Ising model on the stuffed kagome lattice, with J₁, J₁′, J₂′, Y and h

The infinite stuffed kagome lattice consists of the integer points (x, y), of type A where x and y are both even and B elsewhere, with metric R² = x² + xy + y². Each site has a spin σ = ±1, and H = Σ J σᵢσⱼ + Σ Y σᵢσⱼσₖσₗ − Σ h σᵢ, counting each pair once, with couplings labelled by symmetry class. Y acts on every image of the rhombus (0,0), (1,0), (−1,1), (0,1) (3/2 per site).

class | R² | example | pairs per site
1 | 1 | (0,0) to (1,0), A–B | 3/2
1′ | 1 | (1,0) to (0,1), B–B | 3/2
2′ | 3 | (−1,0) to (0,1), B–B | 3/2

Bound the ground-state energy per site, E₀, for (J₁, J₁′, J₂′, Y, h) = (3, 2, 1, −1, 1), (8, 7, 1, 2, 3) and (10, −5, 7, −2, 1).

With spatial averages M = ⟨σ⟩, C = ⟨σᵢσⱼ⟩ and U = ⟨σᵢσⱼσₖσₗ⟩, the energy per site is E = (3/2)J₁C₁ + (3/2)J₁′C₁′ + (3/2)J₂′C₂′ + (3/2)YU − (1/4)hM_A − (3/4)hM_B. An inequality that holds in every state of a small cluster can be averaged over all the cluster's symmetry images. That makes it a linear constraint on these moments in any configuration, periodic or not. Below, a, b, c, … are the values on a cluster's sites, in order, and brackets give the classes of their pairs. Each step adds a constraint that the last optimum violates, and minimizes E again. The steps were picked from a wider search, with the final certificate known.

For (3, 2, 1, −1, 1), E = −(1/4)M_A − (3/4)M_B + (9/2)C₁ + 3C₁′ + (3/2)C₂′ − (3/2)U. Term by term, E ≥ −23/2 at the moments (M_A, M_B, C₁, C₁′, C₂′, U) = (1, 1, −1, −1, −1, 1).
On the pair a (−1,0), b (0,1) [types BB; in class 2′], L₁ = ⟨(1−a)(1−b)⟩ = 1 − 2M_B + C₂′ ≥ 0. It was −2 at the last optimum; now linear programming gives E ≥ −43/4 at (1, 0, −1, −1, −1, 1).
On (0,0), (1,0) [types AB; in class 1], L₂ = ⟨(1−a)(1−b)⟩ = 1 − M_A − M_B + C₁ ≥ 0. It was −1; now E ≥ −21/2 at (0, 0, −1, −1, −1, 1).
On the equilateral triangle a (0,0), b (1,0), c (0,1) [types ABB; ab, ac in class 1; bc in 1′], ⟨(a+b+c)²⟩ = 3 + 4C₁ + 2C₁′ ≥ 1, as the sum is odd, so L₃ = 1 + 2C₁ + C₁′ ≥ 0. It was −2; now E ≥ −25/4 at (1, 0, 0, −1, −1, 1).
On (1,−1), (−1,0), (0,1) [types BBB; all pairs in class 2′], (a+b+c)² ≥ 1 gives L₄ = 1 + 3C₂′ ≥ 0. It was −2; now E ≥ −65/12 at (2/3, 1/3, 0, −1, −1/3, 1).
On (1,0), (0,1), (1,1) [types BBB; all pairs in class 1′], (a+b+c)² ≥ 1 gives L₅ = 1 + 3C₁′ ≥ 0. It was −2; now E ≥ −29/6 at (1/3, 1/3, −1/3, −1/3, −1/3, 1).
On the rhombus a (0,0), b (1,0), c (−1,1), d (0,1) [types ABBB; ab, ac, ad in 1; bd, cd in 1′; bc in 2′], ⟨(a+b+c+d−1)²⟩ = 5 − 2M_A − 6M_B + 6C₁ + 4C₁′ + 2C₂′ ≥ 1, so L₆ = 2 − M_A − 3M_B + 3C₁ + 2C₁′ + C₂′ ≥ 0. It was −4/3; now E ≥ −9/2 at (1, −1/3, −1/3, −1/3, −1/3, 1).
The certificate is E + 9/2 = (15/8)L₃ + (5/12)L₄ + (5/24)L₅ + (1/4)L₆ + (3/2)(1 − U), in which no term is negative. From above, a search of periodic cells suggests σ = −1 only where x + y ≡ 0 mod 2 (4-site cell). Per cell 4 of 6, 4 of 6 and 4 of 6 pairs are antiparallel, and the moments are (−1, 1/3, −1/3, −1/3, −1/3, 1), so E₀ = −9/2.
Relative to the ordering energy (a uniformly random configuration’s energy minus this one’s), 9/2, the gap went 156%, 139%, 133%, 39%, 20%, 7.4%, 0, and dropping one constraint reopens it to 56% (L₃), 19% (L₄), 9.3% (L₅) or 7.4% (L₆).

For (8, 7, 1, 2, 3), E = −(3/4)M_A − (9/4)M_B + 12C₁ + (21/2)C₁′ + (3/2)C₂′ + 3U. With L₁ to L₆, E ≥ −11 at (1, −1/3, −1/3, −1/3, −1/3, −1).
On the rhombus a (0,0), b (1,0), c (−1,1), d (0,1) [types ABBB; ab, ac, ad in 1; bd, cd in 1′; bc in 2′; abcd in U], ⟨(1−a)(1−b)(1−c)(1−d) + (1+a)(1+b)(1+c)(1+d)⟩ = 2 + 6C₁ + 4C₁′ + 2C₂′ + 2U, so L₇ = 1 + 3C₁ + 2C₁′ + C₂′ + U ≥ 0. It was −2; now E ≥ −8 at (1/3, 1/3, −1/3, −1/3, 1, −1/3).
The certificate is E + 8 = (3/8)L₃ + (7/8)L₅ + (3/4)L₆ + 3L₇ + (9/4)(1 − C₂′). Take σ = −1 only where x − y ≡ 0 mod 3 (12-site √3×√3 cell). Per cell 12 of 18, 12 of 18 and 0 of 18 pairs are antiparallel, which matches the optimum, so E₀ = −8.
Relative to the ordering energy, 8, the gap went 38%, 0, and dropping one constraint reopens it to 4.2% (L₃), 22% (L₅), 13% (L₆) or 38% (L₇). For general couplings the multipliers are 0 on L₂, (6J₁ − 18Y − 3h)/8 on L₃, (12J₁′ − 6J₁ − 6Y − h)/24 on L₅, h/4 on L₆, 3Y/2 on L₇ and (6Y + h − 6J₂′)/4 on (1 − C₂′). Varying Y alone, the proof holds for 1/2 ≤ Y ≤ 13/6. Below 1/2 the structure is beaten by σ = −1 only where x + y ≡ 0 mod 2 (4-site cell), with moments (−1, 1/3, −1/3, −1/3, −1/3, 1).

For (10, −5, 7, −2, 1), E = −(1/4)M_A − (3/4)M_B + 15C₁ − (15/2)C₁′ + (21/2)C₂′ − 3U. With L₁ to L₇, E ≥ −175/6 at (−1/3, 1/3, −1, 1, −1/3, 1).
On (−1,0), (0,0), (0,1) [types BAB; ab, bc in 1; ac in 2′], (a+b+c)² ≥ 1 gives L₈ = 1 + 2C₁ + C₂′ ≥ 0. It was −4/3; now E ≥ −58/3 at (1/3, 1/3, −1/3, 1, −1/3, 1).
On (1,0), (−1,1), (0,1) [types BBB; ac, bc in 1′; ab in 2′], (a+b−c)² ≥ 1 gives L₉ = 1 − 2C₁′ + C₂′ ≥ 0. It was −4/3; now E ≥ −31/2 at (−1, 1, −1, 1, 1, 1).
On the sites of L₇, ⟨(1−a)(1−b)(1−c)(1+d) + (1+a)(1+b)(1+c)(1−d)⟩ = 2 + 2C₁ − 4C₁′ + 2C₂′ − 2U, so L₁₀ = 1 + C₁ − 2C₁′ + C₂′ − U ≥ 0. It was −2; now E ≥ −31/3 at (1/3, 1/3, −1/3, 1/3, −1/3, −1/3).
On the centred triangle a (1,−1), b (−1,0), c (0,0), d (0,1) [types BBAB; ac, bc, cd in 1; ab, ad, bd in 2′], ⟨(a+b+c+d−1)²⟩ = 5 − 2M_A − 6M_B + 6C₁ + 6C₂′ ≥ 1, so L₁₁ = 2 − M_A − 3M_B + 3C₁ + 3C₂′ ≥ 0. It was −4/3; now E ≥ −10 at (1, −1/3, −1/3, 1/3, −1/3, −1/3).
The certificate is E + 10 = (1/8)L₄ + (45/8)L₈ + (3/4)L₉ + 3L₁₀ + (1/4)L₁₁. Take σ = −1 only at (0,0), (0,1), (1,1), (1,2), with periods (2,0), (−2,4) (8-site cell). Per cell 8 of 12, 4 of 12 and 8 of 12 pairs are antiparallel, and the moments are (0, 0, −1/3, 1/3, −1/3, −1/3), so E₀ = −10.
Relative to the ordering energy, 10, the gap went 192%, 93%, 55%, 3.3%, 0, and dropping one constraint reopens it to 2.5% (L₄), 5.0% (L₉), 55% (L₁₀) or 3.3% (L₁₁). Dropping just L₈ costs nothing. The simpler choice of σ = −1 on type A and σ = +1 on type B has moments (−1, 1, −1, 1, 1, −1), so the certificate's nonzero term is L₄ = 4, and it lies (1/8)·4 = 1/2 above the lower bound.

The searches whose results were kept took 0.6 s.